Adding strictly correlated electrons to 9 sites of a triangular lattice

A finite lattice model has any number of electrons, at most one per site. Along two unit vectors at 60°, the sites are A (0,0), B (1,0), C (0,1), D (4,0), E (4,1), F (5,1), G (6,1), H (5,2), J (6,2):

  A B     D
   C       E F G
              H J

The Coulomb pair energy 60/r is rounded to w = 60, 35, 30, 23, 20, 17, 17, 15, 13, 12, 11, 11, 10, 10, 9, 8 at squared distances r² = 1, 3, 4, 7, 9, 12, 13, 16, 21, 25, 28, 31, 36, 39, 43, 52. For 0 ≤ x ≤ 1 the mean occupations are ρ = A x, B 0.15, C x, D 0.55, E 0.45, F 0.45, G 0.35, H 0.5, J 0.35. A plan is a mixture of configurations (lists of occupied sites) with these means, and V(x) is the least mean repulsion of any plan.

The pair energies are
   B  C  D  E  F  G  H  J
A 60 60 15 13 11  9 10  8
B    60 20 17 13 11 11 10
C       17 15 12 10 11  9
D          60 35 23 23 17
E             60 30 35 23
F                60 60 35
G                   60 60
H                      60

Lower bounds. For a potential u on the sites, let c be the least of repulsion minus summed u over the 512 configurations. Averaging over a plan gives V(x) ≥ c + Σ u_i ρ_i(x), a line of slope u_A + u_C. Each u below is optimal at the stated x, and a configuration that attains c is in brackets.
1. At x = 0, u = (22, 28, 25, 62, 81, 102, 90, 95, 64) has c = 52 − 193 = −141 (AEG) and Σuρ = 222.05 + 47x, so V ≥ 81.05 + 47x.
2. At x = 1, u = (143, 148, 146, 94, 109, 125, 109, 116, 81) has c = 285 − 655 = −370 (ABCEG) and Σuρ = 303.7 + 289x, so V ≥ −66.3 + 289x.
3. Lines 1 and 2 cross at x ≈ 0.61, where u = (92, 97, 96, 88, 105, 123, 109, 116, 83) has c = 253 − 518 = −265 (ACEGH) and Σuρ = 290.75 + 188x, so V ≥ 25.75 + 188x.
4. Lines 1 and 3 cross at x ≈ 0.39, where u = (36, 42, 40, 76, 93, 114, 100, 106, 73) has c = 154 − 332 = −178 (ADFH) and Σuρ = 254.8 + 76x, so V ≥ 76.8 + 76x.
5. Lines 2 and 3 cross at x ≈ 0.91, where u = (97, 102, 100, 92, 107, 125, 109, 116, 81) has c = 146 − 422 = −276 (ABEH) and Σuρ = 294.8 + 197x, so V ≥ 18.8 + 197x.
6. Lines 1 and 4 cross at x ≈ 0.15, where u = (32, 37, 35, 71, 90, 111, 99, 105, 74) has c = 157 − 326 = −169 (AEGH) and Σuρ = 248.1 + 67x, so V ≥ 79.1 + 67x.
7. Lines 3 and 4 cross at x ≈ 0.46, where u = (82, 88, 86, 79, 96, 114, 100, 106, 73) has c = 137 − 364 = −227 (ACEG) and Σuρ = 264.7 + 168x, so V ≥ 37.7 + 168x.
8. Lines 3 and 5 cross at x ≈ 0.77, where u = (94, 99, 98, 90, 105, 123, 109, 116, 83) has c = 219 − 488 = −269 (ACDFJ) and Σuρ = 292.15 + 192x, so V ≥ 23.15 + 192x.
9. Lines 1 and 6 cross at x ≈ 0.10, where u = (23, 28, 26, 62, 81, 102, 90, 96, 65) has c = 52 − 194 = −142 (AEG) and Σuρ = 222.9 + 49x, so V ≥ 80.9 + 49x.
10. Lines 4 and 6 cross at x ≈ 0.26, where u = (34, 40, 38, 74, 91, 112, 100, 106, 75) has c = 121 − 295 = −174 (ADFJ) and Σuρ = 252.3 + 72x, so V ≥ 78.3 + 72x.
11. Lines 3 and 7 cross at x ≈ 0.60, where u = (83, 88, 87, 79, 96, 114, 100, 107, 74) has c = 137 − 366 = −229 (ACEG) and Σuρ = 265.55 + 170x, so V ≥ 36.55 + 170x.
12. Lines 5 and 8 cross at x = 0.87, where u = (95, 100, 98, 90, 105, 123, 109, 116, 83) has c = 146 − 416 = −270 (ABEH) and Σuρ = 292.3 + 193x, so V ≥ 22.3 + 193x.
13. Lines 6 and 10 cross at x = 0.16, where u = (34, 39, 37, 73, 90, 111, 99, 105, 74) has c = 121 − 292 = −171 (ADFJ) and Σuρ = 249.5 + 71x, so V ≥ 78.5 + 71x.

Upper bounds. At both ends, and wherever the highest line changes, a plan attains it:
x = 0: 0.35 DFJ + 0.2 EH + 0.15 BEG + 0.1 DFH + 0.1 DGH + 0.1 EGH costs 0.35·87 + 0.2·35 + 0.15·58 + 0.1·118 + 0.1·106 + 0.1·125 = 81.05.
Lines 1 and 9, x = 0.15/2 = 0.075: 0.35 DFJ + 0.15 BEH + 0.1 DFH + 0.1 DGH + 0.1 EGH + 0.075 AEG + 0.075 CEG + 0.05 EH costs 0.35·87 + 0.15·63 + 0.1·118 + 0.1·106 + 0.1·125 + 0.075·52 + 0.075·55 + 0.05·35 = 84.575.
Lines 9 and 6, x = 1.8/18 = 0.1: 0.35 DFJ + 0.15 BEH + 0.1 AEG + 0.1 DFH + 0.1 DGH + 0.1 EGH + 0.05 CEG + 0.05 CEH costs 0.35·87 + 0.15·63 + 0.1·52 + 0.1·118 + 0.1·106 + 0.1·125 + 0.05·55 + 0.05·61 = 85.8.
Lines 6 and 13, x = 0.6/4 = 0.15: 0.35 DFJ + 0.15 BEH + 0.1 AEGH + 0.1 CEG + 0.1 DFH + 0.1 DGH + 0.05 AEG + 0.05 CEH costs 0.35·87 + 0.15·63 + 0.1·157 + 0.1·55 + 0.1·118 + 0.1·106 + 0.05·52 + 0.05·61 = 89.15.
Lines 13 and 10, x = 0.2: 0.25 DFJ + 0.15 BEH + 0.15 CEG + 0.1 ADFJ + 0.1 AEGH + 0.1 DFH + 0.1 DGH + 0.05 CEH costs 0.25·87 + 0.15·63 + 0.15·55 + 0.1·121 + 0.1·157 + 0.1·118 + 0.1·106 + 0.05·61 = 92.7.
Lines 10 and 4, x = 1.5/4 = 0.375: 0.35 ADFJ + 0.15 BEH + 0.15 CEG + 0.1 CEGH + 0.1 DFH + 0.075 CDGH + 0.05 CEH + 0.025 ADGH costs 0.35·121 + 0.15·63 + 0.15·55 + 0.1·161 + 0.1·118 + 0.075·144 + 0.05·61 + 0.025·140 = 105.3.
Lines 4 and 7, x = 39.1/92 = 0.425: 0.35 ADFJ + 0.15 BEH + 0.15 CEG + 0.1 CDGH + 0.1 CEGH + 0.075 ADFH + 0.05 CEH + 0.025 CDFH costs 0.35·121 + 0.15·63 + 0.15·55 + 0.1·144 + 0.1·161 + 0.075·154 + 0.05·61 + 0.025·158 = 109.1.
Lines 7 and 11, x = 1.15/2 = 0.575: 0.35 ADFJ + 0.15 ACEG + 0.15 BCEH + 0.1 CDGH + 0.1 CEGH + 0.075 ADFH + 0.05 CEH + 0.025 CDFH costs 0.35·121 + 0.15·137 + 0.15·149 + 0.1·144 + 0.1·161 + 0.075·154 + 0.05·61 + 0.025·158 = 134.3.
Lines 11 and 3, x = 10.8/18 = 0.6: 0.35 ADFJ + 0.15 ACEG + 0.15 BCEH + 0.1 CDGH + 0.1 CEGH + 0.05 ACEH + 0.05 ADFH + 0.05 CDFH costs 0.35·121 + 0.15·137 + 0.15·149 + 0.1·144 + 0.1·161 + 0.05·144 + 0.05·154 + 0.05·158 = 138.55.
Lines 3 and 8, x = 2.6/4 = 0.65: 0.35 ADFJ + 0.15 ACEG + 0.15 BCEH + 0.1 ACEGH + 0.1 CDFH + 0.1 CDGH + 0.05 ACEH costs 0.35·121 + 0.15·137 + 0.15·149 + 0.1·253 + 0.1·158 + 0.1·144 + 0.05·144 = 147.95.
Lines 8 and 12, x = 0.85: 0.3 ACDFJ + 0.15 ACEG + 0.15 BCEH + 0.1 ACDGH + 0.1 ACEGH + 0.1 ADFH + 0.05 ACEH + 0.05 ADFJ costs 0.3·219 + 0.15·137 + 0.15·149 + 0.1·238 + 0.1·253 + 0.1·154 + 0.05·144 + 0.05·121 = 186.35.
Lines 12 and 5, x = 3.5/4 = 0.875: 0.35 ACDFJ + 0.15 ACEG + 0.125 BCEH + 0.1 ACDGH + 0.1 ACEGH + 0.1 ADFH + 0.05 ACEH + 0.025 ABEH costs 0.35·219 + 0.15·137 + 0.125·149 + 0.1·238 + 0.1·253 + 0.1·154 + 0.05·144 + 0.025·146 = 191.175.
Lines 5 and 2, x = 85.1/92 = 0.925: 0.35 ACDFJ + 0.15 ACEG + 0.1 ACDFH + 0.1 ACDGH + 0.1 ACEGH + 0.075 ABEH + 0.075 BCEH + 0.05 ACEH costs 0.35·219 + 0.15·137 + 0.1·254 + 0.1·238 + 0.1·253 + 0.075·146 + 0.075·149 + 0.05·144 = 201.025.
x = 1: 0.35 ACDFJ + 0.15 ABCEH + 0.15 ACEG + 0.1 ACDFH + 0.1 ACDGH + 0.1 ACEGH + 0.05 ACEH costs 0.35·219 + 0.15·292 + 0.15·137 + 0.1·254 + 0.1·238 + 0.1·253 + 0.05·144 = 222.7.
Mixing neighbouring plans attains it in between, so V is exact throughout. Its greatest sag below its end-to-end chord is 32.15, and relative to that the largest gap was 95% with 2 lines, 22% with 3, 8.8% with 4 to 6, 1.5% with 7 to 9, 0.14% with 10 and 0.12% with 11 or 12.

At a kink two potentials are optimal, so their difference stops a combination of counts n from fluctuating:
x | slope | in every optimal plan
0.075 | 47 → 49 | n(ACHJ) = 1
0.1 | 49 → 67 | n(ABCDEFGHJ) = 3
0.15 | 67 → 71 | n(ABCD) = 1
0.2 | 71 → 72 | n(BCDEFGHJ) = 3
0.375 | 72 → 76 | n(ABCDEF) − n(J) = 2
0.425 | 76 → 168 | 46n(ABC) + 3n(DE) = 49
0.575 | 168 → 170 | n(ACHJ) = 2
0.6 | 170 → 188 | n(ABCDEFGHJ) = 4
0.65 | 188 → 192 | n(ABCD) = 2
0.85 | 192 → 193 | n(AB) = 1
0.875 | 193 → 197 | n(ABCDEF) − n(J) = 3
0.925 | 197 → 289 | 23n(ABC) + n(DE) = 47
For any bias b between 76 and 168, V(x) − bx is least at x = 0.425. Of the slope's overall rise of 242, the kinks where the total number is sharp carry 18 at x = 0.1 (three electrons) and 18 at x = 0.6 (four electrons).